Replacing the long-range repulsion in a 12-dot piece of the triangular lattice by a short-range lower bound

The dots, with one orbital each, lie on a triangular grid:

   1
 2   3   4   5
       6   7   8
 9  10          11
  12

The 17 nearest-neighbour bonds are 1–2–3–4–5, 6–7–8, 9–10, 1–3, 3–6, 4–6, 4–7, 5–7, 5–8, 6–10, 8–11, 9–12 and 10–12. The Hamiltonian is H = −t Σ hᵢⱼ + U Σ nᵢ↑nᵢ↓ + Σ Vᵢⱼnᵢnⱼ, where hᵢⱼ = Σσ (c†ᵢσ cⱼσ + h.c.) hops along a bond. Here t = 1 and U = 4, so energies are in units of t. The last sum has each pair of dots once. At r spacings apart, Vᵢⱼ is 1/r rounded to 0.01.

E₀ is the lowest energy of this finite extended Hubbard model with three electrons. How much of the repulsion can a short-range model keep, while staying below it as an operator?

Bounds are rounded outwards (lower ones down, upper ones up), and the uniform repulsion W is rounded down. Errors come from the printed numbers.

Up to one-body terms the repulsion is ½Σᵢⱼ Vᵢⱼnᵢnⱼ, with Vᵢᵢ = U. Some of its rows are:
dot 1: 4.00, 1.00, 1.00, 0.58, 0.38, 0.50, 0.38, 0.29, 0.38, 0.38, 0.23, 0.29
dot 2: 1.00, 4.00, 1.00, 0.50, 0.33, 0.58, 0.38, 0.28, 0.58, 0.50, 0.23, 0.38
dot 3: 1.00, 1.00, 4.00, 1.00, 0.50, 1.00, 0.58, 0.38, 0.50, 0.58, 0.29, 0.38
dot 4: 0.58, 0.50, 1.00, 4.00, 1.00, 1.00, 1.00, 0.58, 0.38, 0.50, 0.38, 0.33
dot 5: 0.38, 0.33, 0.50, 1.00, 4.00, 0.58, 1.00, 1.00, 0.29, 0.38, 0.50, 0.28
dot 6: 0.50, 0.58, 1.00, 1.00, 0.58, 4.00, 1.00, 0.50, 0.58, 1.00, 0.38, 0.50

Put xᵢ = nᵢ − ρᵢ, with ρ = (0.11, 0.1, 0.29, 0.36, 0.28, 0.28, 0.35, 0.21, 0.32, 0.32, 0.04, 0.34) rounded from the density of H's numerical ground state, so that Σxᵢ = 0; all eigenvalues below are on such neutral vectors. If V − W is positive semidefinite on them, dropping ½x·(V − W)x can only lower the energy. This is Onsager's argument, and it leaves the repulsion W and a one-body potential. The simpler model's ground state, tried in the full H, also gives an upper bound. A uniform on-site W can be as large as V's least eigenvalue, 2.620, whose charge pattern is (0.12, 0.11, −0.49, 0.25, −0.12, 0.50, −0.44, 0.33, 0.03, −0.27, −0.13, 0.10). With W = 2.62, the dropped term's mean in H's numerical ground state is spread over V's eigenvectors as follows.

eigenvalue v | ⟨x²⟩ along it | ½(v − 2.62)⟨x²⟩
2.620 | 0.2805 | 0.000
2.673 | 0.2864 | 0.008
2.838 | 0.2131 | 0.023
2.916 | 0.2738 | 0.041
2.935 | 0.2517 | 0.040
3.038 | 0.2271 | 0.047
3.127 | 0.2337 | 0.059
3.456 | 0.1919 | 0.080
4.101 | 0.1383 | 0.102
4.794 | 0.0692 | 0.075
5.291 | 0.0823 | 0.110

A small semidefinite program then chooses, for each of three ranges, a W that is positive semidefinite on neutral vectors and makes that mean nearly least, and V − W ⪰ 0 is checked exactly after rounding. The longest-ranged W is not shown. The table has each entry where some W isn't 0.

dot or pair | V | W on-site | W up to one bond
1 | 4.00 | 3.04 | 3.60
2 | 4.00 | 2.75 | 3.35
3 | 4.00 | 2.53 | 3.34
4 | 4.00 | 2.58 | 2.99
5 | 4.00 | 2.89 | 3.41
6 | 4.00 | 2.38 | 3.24
7 | 4.00 | 2.79 | 3.26
8 | 4.00 | 2.40 | 3.61
9 | 4.00 | 2.95 | 3.20
10 | 4.00 | 2.75 | 3.07
11 | 4.00 | 2.88 | 2.97
12 | 4.00 | 2.93 | 3.33
1–2 | 1.00 | 0 | 0.63
1–3 | 1.00 | 0 | 0.56
2–3 | 1.00 | 0 | 0.49
3–4 | 1.00 | 0 | 0.28
3–6 | 1.00 | 0 | 0.32
4–5 | 1.00 | 0 | 0.30
4–6 | 1.00 | 0 | 0.22
4–7 | 1.00 | 0 | 0.27
5–7 | 1.00 | 0 | 0.41
5–8 | 1.00 | 0 | 0.56
6–7 | 1.00 | 0 | 0.34
6–10 | 1.00 | 0 | 0.34
7–8 | 1.00 | 0 | 0.51
8–11 | 1.00 | 0 | 0.64
9–10 | 1.00 | 0 | 0.24
9–12 | 1.00 | 0 | 0.33
10–12 | 1.00 | 0 | 0.28

Each interacting model's energy is certified by Cholesky factorization in every spin sector, in about 0.09 s. The best determinant found gives −6.587, which is 0.173 above the last row's upper bound. Errors are measured from that bound, as shares of this correlation energy.

W | largest eigenvalue of V − W | dropped term's mean in H's state | Σ⟨nᵢ↑nᵢ↓⟩ in the simpler model | E₀ ≥ | E₀ ≤ | lower bound's error
none (Hartree) | 5.29 | 3.530 | 0.21 | −11.021 | −5.951 | 2463%
uniform on-site | 2.67 | 0.585 | 0.11 | −7.417 | −6.424 | 380%
on-site | 2.55 | 0.479 | 0.11 | −7.308 | −6.470 | 317%
up to one bond | 1.23 | 0.134 | 0.07 | −6.900 | −6.754 | 81%
up to two bonds | 0.68 | 0.060 | 0.07 | −6.822 | −6.759 | 36%
all of V | 0.00 | 0.000 | 0.07 | −6.761 | −6.760 | –

Cutting V off in the fluctuations x, while keeping the one-body potential, isn't safe. Taking U alone or U and the bonds' Vᵢⱼ as W leaves least eigenvalues of −1.38 and −1.42 in V − W, and gives energies of about −5.808 and −6.626, both above E₀.